Weighted clusters for the spin-1/2 Heisenberg model on the stacked Cairo pentagonal lattice, J = (−1, 1, −1, 0.5)

Spins 1/2 sit on the infinite stacked Cairo pentagonal lattice (identical layers directly above each other). Its 3D cell has six sites (A1, A2, B1 to B4), and B2(0,−1,0) is B2 shifted by (0,−1,0) cells. Each cell's 16 bonds form four symmetry classes:
class 1, J₁ = −1: A1–B1, A1–B2(0,−1,0), A1–B3, A1–B4, A2–B1(1,0,0), A2–B2, A2–B3, A2–B4(1,1,0) (in a layer, making sheets)
class 2, J₂ = 1: B1–B2, B3–B4(1,0,0) (in a layer, making dimers)
class 3, J₃ = −1: A1–A1(0,0,1), A2–A2(0,0,1) (between layers, making chains)
class 4, J₄ = 0.5: B1–B1(0,0,1), B2–B2(0,0,1), B3–B3(0,0,1), B4–B4(0,0,1) (between layers, making chains)
H = Σ J Sᵢ·Sⱼ counts each bond once, with ħ = 1. Bound the ground-state energy per site, e.

Bounds are rounded outwards (lower ones down, upper ones up). Unless stated otherwise, gaps and percentages come from the printed numbers.

Let c₁, c₂, c₃, c₄ be the means of ⟨S·S⟩ over each class. Then e = −(4/3)c₁ + (1/3)c₂ − (1/3)c₃ + (1/3)c₄. Adding angular momenta shows −c₁ ≥ −1/4 on a bond, −c₃ ≥ −1/4 on a bond and c₂ + c₄ ≥ −1 on a two-arm star (B1, B2, B1(0,0,1)). Multiplying by 4/3, 1/3 and 1/3 and summing gives e ≥ −0.7500.

Any state bounds e from above. These repeat a unit along the given cell vectors, perhaps with commuting or disjoint gates on top, so that interval arithmetic can evaluate them on the infinite lattice.
optimized unit | repeated by | e ≤
twelve unentangled spins | (1,0,1) (0,1,1) (0,0,2) | −0.3793
twelve spins with 32 commuting gates exp(−iθSᶻSᶻ), one a bond, in local axes | (1,0,1) (0,1,1) (0,0,2) | −0.4308
one 16-site and one 8-site cluster | (1,1,0) (1,−1,0) (0,0,2) | −0.4363
one 16-site and one 8-site cluster joined by five 4-site and two 2-site gates | (1,1,0) (1,−1,0) (0,0,2) | −0.4472

For Anderson's cluster bound, spread one cell's total couplings, −8 for c₁, 2 for c₂, −2 for c₃ and 2 for c₄, over the matching terms in a cluster, to make an operator W. Averaged over its symmetry copies, ⟨W⟩ = 6e in the ground state, so e ≥ λ/6 for its lowest eigenvalue λ. The weights can be tuned, and other terms added with weights that cancel over equivalent places, since neither changes that average. These are five of 38 clusters tried with tuned weights, each the best trade-off of bound and simplicity in its size range, except IV, picked as a weaker contrast:
I, a class-4 bond with six of its eight neighbours: B1, B1(0,0,1), B2, B2(0,0,1), A1, A1(0,0,1), A2(−1,0,0), A2(−1,0,1)
II, a class-4 bond with four of its eight neighbours and four further sites: B1, B1(0,0,1), A1, A1(0,0,1), A2(−1,0,0), A2(−1,0,1), B4, B3(−1,0,0), B4(0,0,1), B3(−1,0,1)
III, a class-4 bond with six of its eight neighbours and four further sites: B1, B1(0,0,1), B2, B2(0,0,1), A1, A1(0,0,1), A2(−1,0,0), A2(−1,0,1), B4, B3(−1,0,0), B4(0,0,1), B3(−1,0,1)
IV, a square with eight of its twelve neighbours: B1, B2, B2(0,0,1), B1(0,0,1), A1, A2, A1(0,1,0), A1(0,0,1), A2(−1,0,0), A2(0,0,1), A1(0,1,1), A2(−1,0,1)
V, a pentagon with eleven of its 17 neighbours: A1, B1, B2, A2, B3, B4(1,0,0), B3(0,0,1), B3(0,0,−1), A1(0,0,1), A1(0,0,−1), A2(0,0,1), A2(0,0,−1), B1(0,0,1), B1(0,0,−1), B2(0,0,1), B2(0,0,−1)

The table has certified lower bounds on e, with the number of free weights in brackets. The gap is from a row's best bound to the best trial state's energy, relative to that energy's magnitude, 0.4472.
cluster | sites | bonds by class | equal weights | tuned weights | added pair terms | added four-site terms | gap | seconds
I | 8 | 4+2+2+2 | −0.5819 | −0.5626 (1) | none free | none free | 26% | 0.3
II | 10 | 8+2+2+3 | −0.5513 | −0.5411 (2) | −0.5388 (3) | −0.5368 (6) | 20% | 0.3
III | 12 | 8+4+2+4 | −0.5378 | −0.5293 (4) | −0.5248 (8) | −0.5205 (35) | 16% | 2
IV | 12 | 8+2+4+2 | −0.5583 | none free | −0.5246 (2) | −0.5240 (5) | 17% | 0.7
V | 16 | 12+4+4+6 | −0.5401 | −0.5121 (6) | −0.5030 (19) | not run | 12% | 21
On V, tuned weights close 30% of the gap from −0.5401 and added pair terms 9.8%.

Number the sites of V from 1 to 16. Each row's terms share its weight evenly.
for | terms | equal weight | mean in a ground state of that W | tuned weight
c₁ | 1–2, 3–4 | −4/3 | 0.103 | −3.03
c₁ | 1–5, 4–5 | −4/3 | 0.139 | −1.97
c₁ | 7–9, 7–11, 8–10, 8–12 | −8/3 | 0.227 | −1.18
c₁ | 9–13, 10–14, 11–15, 12–16 | −8/3 | 0.126 | −1.82
c₂ | 2–3 | 0.5 | −0.530 | 1.02
c₂ | 5–6 | 0.5 | −0.663 | 0.65
c₂ | 13–15, 14–16 | 1 | −0.591 | 0.33
c₃ | 1–9, 1–10, 4–11, 4–12 | −2 | 0.205 | −2
c₄ | 2–13, 2–14, 3–15, 3–16 | 4/3 | −0.270 | 1.14
c₄ | 5–7, 5–8 | 2/3 | −0.027 | 0.86
Equal weights let c₁ be 0.103 on 1–2 but 0.227 on the equivalent 7–9. Tuning gives these two terms the weights −1.5 and −0.30, and both means become 0.160 in a mixture of the tuned W's lowest states. For total Sᶻ = 2, 3, 4, 5, 6, W's lowest levels are −3.0723, −3.0723, −3.0723, −3.0381, −2.9465, and no other sector goes below the least of them. With these rounded weights, interval Cholesky factorization proves W ≥ −3.0724, so e ≥ −0.5121.

That optimum still tells apart operators that the lattice makes equivalent. Added terms equalize the sets (a), (b) and (c) in turn, each the best of up to four tried, using six of the 13 further free weights.
set | added terms | mean just before its turn | weight
(a) | S·S on 1–7, 1–8, 4–7, 4–8 | 0.032 | −0.13
(a) | S·S on 1–13, 1–14, 4–15, 4–16 | −0.021 | −0.42
(a) | S·S on 2–9, 2–10, 3–11, 3–12 | 0.004 | 0.02
(a) | S·S on 5–9, 5–10, 5–11, 5–12 | 0.047 | 0.53
(b) | S·S on 1–3, 2–4 | −0.136 | 0.62
(b) | S·S on 1–6, 4–6 | −0.184 | −0.69
(b) | S·S on 9–15, 10–16, 11–13, 12–14 | −0.164 | 0.07
(c) | S·S on 2–15, 2–16, 3–13, 3–14 | 0.126 | −0.47
(c) | S·S on 6–7, 6–8 | 0.177 | 0.47
The ten earlier weights are now −2.28, −4.19, −0.69, −0.84, 0.78, 1.04, 0.18, −2, 0.83, 1.17. With this rounding, W ≥ −3.0276, so e ≥ −0.5046, a gain of 0.0075. With unrounded weights, the three steps bring 40%, 21% and 39% of the gain. The table's −0.5030 comes from a separate certificate, with all 19 free weights tuned to seven decimals.

The best lower bound is the table's entry for V with added pair terms, whose certificate isn't printed. So −0.5030 ≤ e ≤ −0.4472, which is 0.0679 to 0.1237 below the unentangled state's −0.3793. Diagonalizing 18 sites with periods (1,0,1) (0,1,1) (0,0,3) gives an uncertified −0.4479.
uncertified mean | optimum of cluster V | best trial state | difference × coefficient in e
c₁ | 0.1501 | 0.1140 | 0.0481
c₂ | −0.5537 | −0.5697 | −0.0053
c₃ | 0.1863 | 0.2087 | −0.0075
c₄ | −0.1685 | −0.1074 | 0.0204
The last column adds up to 0.0557, which differs from cluster V's gap of 0.0558 owing to rounding.

Retuning cluster III, without added terms, at other values of J₄ gives these bounds, beside its uncertified means:
J₄ | e ≥ | c₁ | c₂ | c₃ | c₄
−0.1 | −0.5207 | 0.19 | −0.54 | 0.24 | 0.17
0.1 | −0.5031 | 0.18 | −0.57 | 0.23 | 0.09
0.3 | −0.5019 | 0.17 | −0.59 | 0.20 | −0.09
0.7 | −0.5850 | 0.13 | −0.39 | 0.15 | −0.49
0.9 | −0.6569 | 0.12 | −0.31 | 0.16 | −0.58
1.3 | −0.8229 | 0.09 | −0.21 | 0.18 | −0.66
Used as a trial state at another J₄, the original ground state has energy e + ((2/3)c₄)(J₄ − 0.5), which can't be below that row's bound. Since e ≤ −0.4472, J₄ = 1.3 gives c₄ ≥ (−0.8229 + 0.4472)/(8/15) ≥ −0.705 and J₄ = −0.1 gives c₄ ≤ (−0.5207 + 0.4472)/(−0.4) ≤ 0.184.